Exactly solvable pieces for the spin-1/2 Heisenberg model on the trellis lattice, J = (1, 1, 2/3)

Spins 1/2 sit on the infinite trellis lattice (3³.4²). Its 2D cell has two sites (A1, A2), and A1(1,0) is A1 shifted by (1,0) cells. Each cell's five bonds form three symmetry classes:
class 1, J₁ = 1: A1–A1(1,0), A2–A2(1,0) (making chains)
class 2, J₂ = 1: A1–A2, A1–A2(1,0) (making chains)
class 3, J₃ = 2/3: A1–A2(0,1) (making dimers)
H = Σ J Sᵢ·Sⱼ counts each bond once, with ħ = 1. Bound the ground-state energy per site, e.

Decimal bounds are rounded outwards (lower ones down, upper ones up). Gaps and percentages come from the printed numbers.

Let cₖ be the mean of ⟨S·S⟩ over class k. The classes have 1, 1 and 1/2 bonds per site, so e = c₁ + c₂ + (1/3)c₃. An operator inequality on a small piece, averaged over its symmetry copies, constrains c₁, c₂ and c₃ in any state. Minimizing e under such constraints gives a lower bound. A piece's sites are numbered as listed, and a sum of spins shares its letter with its quantum number.

Single bonds allow −3/4 ≤ c₁, c₂, c₃ ≤ 1/4, so e ≥ −7/4, with the optimum c = (−3/4, −3/4, −3/4).

Stars.
(a) On the four-arm star {A1, A2, A1(1,0), A1(−1,0), A2(1,0)}, K = S₂+S₃+S₄+S₅ and T = S₁+K give S₁·K = (1/2)T(T+1) − (1/2)K(K+1) − 3/8, with minimum −3/2 at (K, T) = (2, 3/2) (next −1 at (1, 1/2), then 0 at (0, 1/2)). Its bonds 1–3, 1–4 (class 1) and 1–2, 1–5 (class 2) give 2c₁ + 2c₂ ≥ −3/2, which the last optimum's −3 violates.
(b) On the five-arm star {A1, A2, A1(1,0), A1(−1,0), A2(1,0), A2(0,1)}, K = S₂+…+S₆ and T = S₁+K give S₁·K = (1/2)T(T+1) − (1/2)K(K+1) − 3/8, with minimum −7/4 at (K, T) = (5/2, 2) (next −5/4 at (3/2, 1), then −3/4 at (1/2, 0)). Its bonds 1–3, 1–4 (class 1), 1–2, 1–5 (class 2) and 1–6 (class 3) give 2c₁ + 2c₂ + c₃ ≥ −7/4, which the last optimum's −15/4 violates.
By (a) and (b), e = (1/6)(2c₁ + 2c₂) + (1/3)(2c₁ + 2c₂ + c₃) ≥ −1/4 − 7/12 = −5/6, now at c = (−1/4, −1/2, −1/4).

Simplices.
(c) On the triangle {A1, A2, A2(1,0)}, T = S₁+S₂+S₃ gives S₁·S₂ + S₁·S₃ + S₂·S₃ = (1/2)T(T+1) − 9/8, with minimum −3/4 at T = 1/2 (next 3/4 at 3/2). Its bonds 2–3 (class 1) and 1–2, 1–3 (class 2) give c₁ + 2c₂ ≥ −3/4, which the last optimum's −5/4 violates.
The new optimum also rests on a piece of an earlier kind.
(d) On the three-arm star {A1, A1(1,0), A1(−1,0), A2(0,1)}, K = S₂+S₃+S₄ and T = S₁+K give S₁·K = (1/2)T(T+1) − (1/2)K(K+1) − 3/8, with minimum −5/4 at (K, T) = (3/2, 1) (next −3/4 at (1/2, 0), then 1/4 at (1/2, 1)). Its bonds 1–2, 1–3 (class 1) and 1–4 (class 3) give 2c₁ + c₃ ≥ −5/4, which the last optimum's −3/4 satisfies.
By (d), (b) and (c), e = (1/6)(2c₁ + c₃) + (1/6)(2c₁ + 2c₂ + c₃) + (1/3)(c₁ + 2c₂) ≥ −5/24 − 7/24 − 1/4 = −3/4, now at c = (−1/4, −1/4, −3/4).

Complete multipartite pieces gain nothing, as c = (−1/4, −1/4, −3/4) still satisfies both inequalities kept for these pieces: 2c₁ + 2c₂ ≥ −2, from equal weights on the square {A1, A2, A1(−1,0), A2(1,0)} (opposite corners first); and 2c₁ + 2c₃ ≥ −2, from equal weights on the square {A1, A2(1,1), A1(1,0), A2(0,1)} (opposite corners first).

Pieces with weighted inner bonds.
(e) On the bow tie {A1, A2, A1(−1,0), A1(1,0), A2(1,0)}, K = S₂+S₃, L = S₄+S₅, M = K+L and T = S₁+M give 2S₁·M + S₄·S₅ + S₂·S₃ = T(T+1) − M(M+1) + (1/2)L(L+1) + (1/2)K(K+1) − 9/4, with minimum −5/2 at (K, L, M, T) = (0, 1, 1, 1/2) and (1, 1, 2, 3/2) (next −3/2 at (0, 0, 0, 1/2) and (1, 1, 1, 1/2)), up to swapping like groups of sites. Its bonds 1–3, 1–4 (class 1) and 1–2, 1–5, 2–3, 4–5 (class 2), counted with their weights, give 4c₁ + 6c₂ ≥ −5/2, which the last optimum's −5/2 just meets.
(f) On the 6-site piece {A1, A1(1,0), A1(−1,0), A2(0,1), A2, A2(1,0)}, K = S₅+S₆, L = S₂+S₃+S₄+K and T = S₁+L give 2S₁·L + S₅·S₆ = T(T+1) − L(L+1) + (1/2)K(K+1) − 3/2, with minimum −13/4 at (K, L, T) = (0, 3/2, 1) and (1, 5/2, 2) (next −9/4 at (0, 1/2, 0) and (1, 3/2, 1)). Its bonds 1–2, 1–3, 5–6 (class 1), 1–5, 1–6 (class 2) and 1–4 (class 3), counted with their weights, give 5c₁ + 4c₂ + 2c₃ ≥ −13/4, which the last optimum's −15/4 violates.
(g) On the 6-site piece {A1, A2(0,1), A2, A1(−1,0), A1(1,0), A2(1,0)}, K = S₃+S₄, L = S₅+S₆, M = S₂+K+L and T = S₁+M give 2S₁·M + S₅·S₆ + S₃·S₄ = T(T+1) − M(M+1) + (1/2)L(L+1) + (1/2)K(K+1) − 9/4, with minimum −3 at (K, L, M, T) = (0, 0, 1/2, 0), (0, 1, 3/2, 1) and (1, 1, 5/2, 2) (next −2 at (0, 1, 1/2, 0) and (1, 1, 3/2, 1)), up to swapping like groups of sites. Its bonds 1–4, 1–5 (class 1), 1–3, 1–6, 3–4, 5–6 (class 2) and 1–2 (class 3), counted with their weights, give 4c₁ + 6c₂ + 2c₃ ≥ −3, which the last optimum's −4 violates.
By (e), (f) and (g), e = (1/21)(4c₁ + 6c₂) + (1/7)(5c₁ + 4c₂ + 2c₃) + (1/42)(4c₁ + 6c₂ + 2c₃) ≥ −5/42 − 13/28 − 1/14 = −55/84, now at c = (−13/28, −3/28, −1/4).

Trial states give upper bounds.
Point the spins in a plane, with A1 at 0°, A2 at 105°, and turn them by 150° and 75° per cell along the two axes. Then c₁ = (1/4)cos 150°, c₂ = (1/4)cos 105° and c₃ = (1/4)cos 180°, so e ≤ −0.3645.
Put A2 down and A1 up, reversing with each step along the first axis. Then 2 of 2, 1 of 2 and 1 of 1 bonds are antiparallel, so c = (−1/4, 0, −1/4) and e ≤ −1/3 < −0.3333.
On each antiparallel bond, with i up and j down, now apply exp(−2iθ SˣᵢSʸⱼ), and write s = sin θ, u = cos θ. These gates commute, and a partner of spin S shortens a site's mean spin by u^(2S). Summing 2S over a site's partners gives m = 4. With g = uᵐ⁻¹, a gated bond's ⟨S·S⟩ is multiplied by gᵢgⱼ + s(gᵢ + gⱼ), and any other's by u^(2S) for each partner that its ends don't share:
  c₁ = −(1/4)u⁶ − (1/2)su³
  c₂ = (1/8)u⁴ − (1/8)u⁶ − (1/4)su³
  c₃ = −(1/4)u⁶ − (1/2)su³
At s = 0.3, c ≈ (−0.318605, −0.055790, −0.318605) and e ≤ −0.4805.
Or isolate the braced square {A1, A2(1,0), A2, A1(1,0)}, repeated by (2,0) and (1,−1). Rotation-averaged ground states make all other bonds vanish. On {A1, A2(1,0), A2, A1(1,0)}, K = S₃+S₄ and T = S₁+S₂+K give S₁·S₂ + S₁·K + S₂·K = (1/2)T(T+1) − (1/2)K(K+1) − 3/4, with minimum −7/4 at (K, T) = (1, 0). So e ≤ (−7/4)/4 = −7/16 = −0.4375.

Each row keeps the pieces above it, except in the last column. Gaps run from the exact fractions above to the −0.4805 of the gated state, relative to its magnitude.
pieces added | inequalities kept for these pieces (the strongest for each left side) | e ≥ | gap | e ≥ from these and single bonds
single bonds | 6 | −1.7500 | 264% | −1.7500
stars | 13 | −0.8334 | 73% | −0.8334
simplices | 1 | −0.7500 | 56% | −1.0000
complete multipartite pieces | 2 | −0.7500 | 56% | −1.2500
pieces with weighted inner bonds | 30 | −0.6548 | 36% | −0.6548
The last column also rests on:
  for simplices, e = (1/2)c₁ + (1/3)c₃ + (1/2)(c₁ + 2c₂) ≥ −3/8 − 1/4 − 3/8 = −1
  for complete multipartite pieces, e = (1/3)c₃ + (1/2)(2c₁ + 2c₂) ≥ −1/4 − 1 = −5/4
Of the inequalities kept in all rows together, 37 aren't printed above, as no bound in the table needs them.

So −0.6548 ≤ e ≤ −0.4805. The gated state leaves slack 0.8908 in (e), 0.7966 in (f) and 0.7536 in (g). Multiplied by 1/21, 1/7 and 1/42, that is 24%, 65% and 10% of the gap of 0.1743 (99% in all, owing to rounding). With e ≤ −0.4805, single bonds and the lettered inequalities force c₁ ≤ 0.059; −0.405 ≤ c₂ ≤ 0.187.

Varying J₂ alone also uses:
  2c₁ ≥ −1, from equal weights on the two-arm star {A1, A1(1,0), A1(−1,0)}
  c₁ + 4c₂ + 2c₃ ≥ −9/4, from weights 2 (1–2, 1–3, 1–4) and 1 (3–4) on the tailed triangle {A1, A2(0,1), A2, A2(1,0)}
  5c₁ + 4c₂ ≥ −11/4, from weights 2 (1–2, 1–3, 1–4, 1–5) and 1 (4–5) on the 5-site piece {A1, A1(1,0), A1(−1,0), A2, A2(1,0)}
The bound is then a broken line:
J₂ | optimal c | e ≥
0 to 4/5 | (−1/2, −1/16, −1/4) | −7/12 − (1/16)J₂
4/5 to 3/2 | (−13/28, −3/28, −1/4) | −23/42 − (3/28)J₂
3/2 to 5/3 | (−1/4, −1/4, −1/4) | −1/3 − (1/4)J₂
5/3 to 2 | (0, −3/8, −3/8) | −1/8 − (3/8)J₂